Ground-state bootstrap of two planar rotors with dipole-like coupling

The angles φⱼ have period 2π, and nⱼ = −i ∂/∂φⱼ has no cut-off. H = 0.5n₁² + n₂² + V, with
  V = −1.5 cos(φ₁ + φ₂) − 0.5 cos(φ₁ − φ₂).
Bound the ground energy E₀ on both sides.

Bounds are rounded outwards (lower ones down, upper ones up). Gaps and growth factors come from the printed numbers.

The ground state is invariant under (φ₁, φ₂) → (−φ₁, −φ₂) and (φ₁, φ₂) → (φ₁ + π, φ₂ + π). For an angle θ, write i[H, θ] = 2κm with [θ, m] = i, and V′ = i[m, V]. The stationarity of m sin tθ is the recursion 2κt⟨m cos tθ m⟩ = ⟨V′ sin tθ⟩ − ½κt³⟨cos tθ⟩. For instance, at t = 1:
  θ = φ₁ + φ₂: κ = 1.5, m = (n₁ + 2n₂)/3, V′ = (9 sin(φ₁ + φ₂) − sin(φ₁ − φ₂))/6
    ⟨m cos θ m⟩ = (9 + ⟨cos 2φ₁⟩ − 9⟨cos(φ₁ + φ₂)⟩ − ⟨cos 2φ₂⟩ − 9⟨cos(2φ₁ + 2φ₂)⟩)/36
  θ = φ₁ − φ₂: κ = 1.5, m = (n₁ − 2n₂)/3, V′ = −0.5 sin(φ₁ + φ₂) + 0.5 sin(φ₁ − φ₂)
    ⟨m cos θ m⟩ = (1 + ⟨cos 2φ₁⟩ − 3⟨cos(φ₁ − φ₂)⟩ − ⟨cos 2φ₂⟩ − ⟨cos(2φ₁ − 2φ₂)⟩)/12

For a real periodic F, H is the local energy ε = (H exp F)/exp F plus a positive form in the operators ∂ⱼ − ∂ⱼF. Take
  F = 0.54 cos(φ₁ + φ₂) + 0.23 cos(φ₁ − φ₂)
  ∂₁F = −0.54 sin(φ₁ + φ₂) − 0.23 sin(φ₁ − φ₂)
  ∂₂F = −0.54 sin(φ₁ + φ₂) + 0.23 sin(φ₁ − φ₂)
  ε = −0.258375 − 0.0621 cos 2φ₁ − 0.69 cos(φ₁ + φ₂) − 0.155 cos(φ₁ − φ₂) + 0.0621 cos 2φ₂ + 0.2187 cos(2φ₁ + 2φ₂) + 0.039675 cos(2φ₁ − 2φ₂)
A sum of squares proves ε ≥ −0.93, so E₀ ≥ −0.93. With more harmonics,
  F = 0.04 cos 2φ₁ + 0.71 cos(φ₁ + φ₂) + 0.3 cos(φ₁ − φ₂) − 0.01 cos 2φ₂ − 0.03 cos(2φ₁ + 2φ₂) − 0.01 cos(2φ₁ − 2φ₂)
  ε = −0.450375 − 0.0281 cos 2φ₁ − 0.3771 cos(φ₁ + φ₂) − 0.0552 cos(φ₁ − φ₂) + 0.0697 cos 2φ₂ + 0.001 cos 4φ₁ + 0.0374 cos(3φ₁ + φ₂) + 0.0191 cos(3φ₁ − φ₂) + 0.198075 cos(2φ₁ + 2φ₂) + 0.0075 cos(2φ₁ − 2φ₂) − 0.0232 cos(φ₁ + 3φ₂) − 0.0131 cos(φ₁ − 3φ₂) + 0.0008 cos 4φ₂ − 0.0024 cos(4φ₁ + 2φ₂) − 0.0008 cos(4φ₁ − 2φ₂) − 0.0639 cos(3φ₁ + 3φ₂) − 0.009 cos(3φ₁ − 3φ₂) + 0.0012 cos(2φ₁ + 4φ₂) + 0.0004 cos(2φ₁ − 4φ₂) + 0.0027 cos(4φ₁ + 4φ₂) + 0.0003 cos(4φ₁ − 4φ₂)
Now ε ≥ −0.751, so E₀ ≥ −0.751.

At level L, an operator O combines products of up to L of V's exponentials, and of up to L − 1 with one nⱼ. Every state has ⟨O†O⟩ ≥ 0, and the ground state is stationary and has ⟨O†[H, O]⟩ ≥ 0 too. The least and greatest ⟨H⟩ that they allow bound E₀, by exactly checked semidefinite duals. The gap is from the lower bound to the best trial energy, relative to the energy gained from V, −E₀ ≈ 0.651.

L | operators | lower, from ⟨O†O⟩ alone | lower | upper | gap | seconds
1 | 7 | −0.839 | −0.752 | none | 0.16 | 0.04
2 | 23 | −0.668 | −0.65196 | −0.168 | 0.0015 | 0.1
3 | 51 | −0.6532 | −0.6509699 | −0.376 | 2.8×10⁻⁶ | 1

Trial states give E₀ ≤ −0.500 (a product state) and E₀ ≤ −0.6509681 (all |nⱼ| ≤ 15). The bootstrap's upper bound can't pass about −0.560, the ground energy with n shifted by (0, 0.5), whose commutators are the same. With constraints left out at level 2:

restriction | lower | distance from the best trial energy grows by
no exponential multiplies an nⱼ | −0.677 | ×26
⟨O†[H, O]⟩ ≥ 0 only at level 1, stationarity kept | −0.667 | ×16
no product of two exponentials | −0.676 | ×25
no new operator uses φ₁ + φ₂ | −0.739 | ×89
no new operator uses φ₁ − φ₂ | −0.666 | ×15

The constraints bound other means too. The last two columns are uncertified.

mean of | certified at level 2, with ⟨H⟩ ≤ the trial energy | an optimum of ⟨O†O⟩ ≥ 0 at level 1 | product state
cos(φ₁ − φ₂) | [0.304, 0.337] | 0.45 | 0.56
cos(φ₁ + φ₂) | [0.608, 0.631] | 0.66 | 0.56
n₁² | [0.300, 0.334] | 0.29 | 0.52
n₁n₂ | [0.175, 0.200] | 0.13 | 0 within 10⁻⁴
n₂² | [0.270, 0.293] | 0.22 | 0.35

Second-order perturbation theory gives −0.833, which is provably too low. The harmonic approximation min V + ½Σω, with min V ≈ −2 and ω ≈ 1.126, 2.175, gives −0.3495, which is provably too high.